Frustrating spins 1 on a 7-site fragment of the face-centred cubic lattice

All 7 sites have spin s = 1. H = Σ J Sᵢ·Sⱼ over 8 bonds:
J = 4 on 1–2, 2–5, 5–6
J = 3 on 3–6, 4–6, 6–7
J = x on 3–5, 4–5
As x rises from 0, bound the first point x* at which the ground state's total spin changes.

Bounds are rounded outwards (lower ones down, upper ones up), and the intercepts and slopes of the states' lines are rounded up. Percentages come from the printed bounds.

Write H = A + xB. For x ≤ 0, Lieb–Mattis applies to the sublattices {1,3,4,5,7} and {2,6}, of spins 5×1 = 5 and 2×1 = 2, so S = 3. Let E be the lowest energy with S = 3, and F that of the other 7 sectors. Certified diagonalization (<0.1 s) gives, at x = 0:
S | multiplets | energy ≥ | slope ⟨B⟩ ≤
0 | 36 | −19.889 | 0.001
1 | 91 | −22.704 | 0.438
2 | 105 | −25.610 | 0.986
3 | 84 | −27.638 | 1.770
4 | 49 | −20.348 | 1.778
5 | 21 | −9.660 | 1.776
6 | 6 | 3.849 | 1.842
The one sector left out has energy ≥ 20.999.

Split B into solvable pieces, with S(…) summing spins:
  S₅·S(3,4) ≥ −1×(2 + 1) = −3
So B ≥ −3. By Weyl, F ≥ −25.61 − 3x while E's state at x = 0 gives E ≤ −27.637 + 1.77x, so x* ≥ 2.027/4.77 ≥ 0.424.

E and F are concave, so they lie above their chords and below their states' lines ⟨A⟩ + x⟨B⟩. The spin holds while one of E's lines is under F's chords, and has changed once one of F's lines is under E's chords. A coarse scan first finds the spin changed at x = 1.5, so start there.
x = 1.5: E ≥ −25.186 with line −27.331 + 1.431x, and F ≥ −25.441 (S = 2) with line −24.436 − 0.669x.
  −27.331 + 1.431x minus F's chord is −1.721 at 0 and 0.2565 at 1.5, so x* ≥ 1.5×1.721/1.9775 ≥ 1.305.
  −24.436 − 0.669x minus E's chord is 3.202 at 0 and −0.2535 at 1.5, so x* ≤ 1.5×3.202/3.4555 ≤ 1.390.
x = 1.35: E ≥ −25.405 with line −27.412 + 1.488x, and F ≥ −25.35 (S = 2) with line −24.619 − 0.541x.
  [0, 1.35] is safe: at worst, at 1.35, −25.403 < −25.350.
  −27.412 + 1.488x minus F's chord is −0.0532 at 1.35 and 0.261 at 1.5, so x* ≥ 1.35 + 0.15×0.0532/0.3142 ≥ 1.3753.
  −24.619 − 0.541x minus E's chord is 0.05565 at 1.35 and −0.2445 at 1.5, so x* ≤ 1.35 + 0.15×0.05565/0.30015 ≤ 1.3779.

So 1.3753 ≤ x* ≤ 1.3779. The width is 0.19% of the lower end, and Weyl's bound reached 31% of that end. To first order in x, S = 2 would cross at (−25.61 + 27.638)/(1.77 − 0.986) ≈ 2.59. Classical spins start to cant near 1.20. Further diagonalization finds a ground state with S = 2 at x = 1.39 and 1.5; S = 1 at x = 3, 4.5, 6, 9, 15 and 30.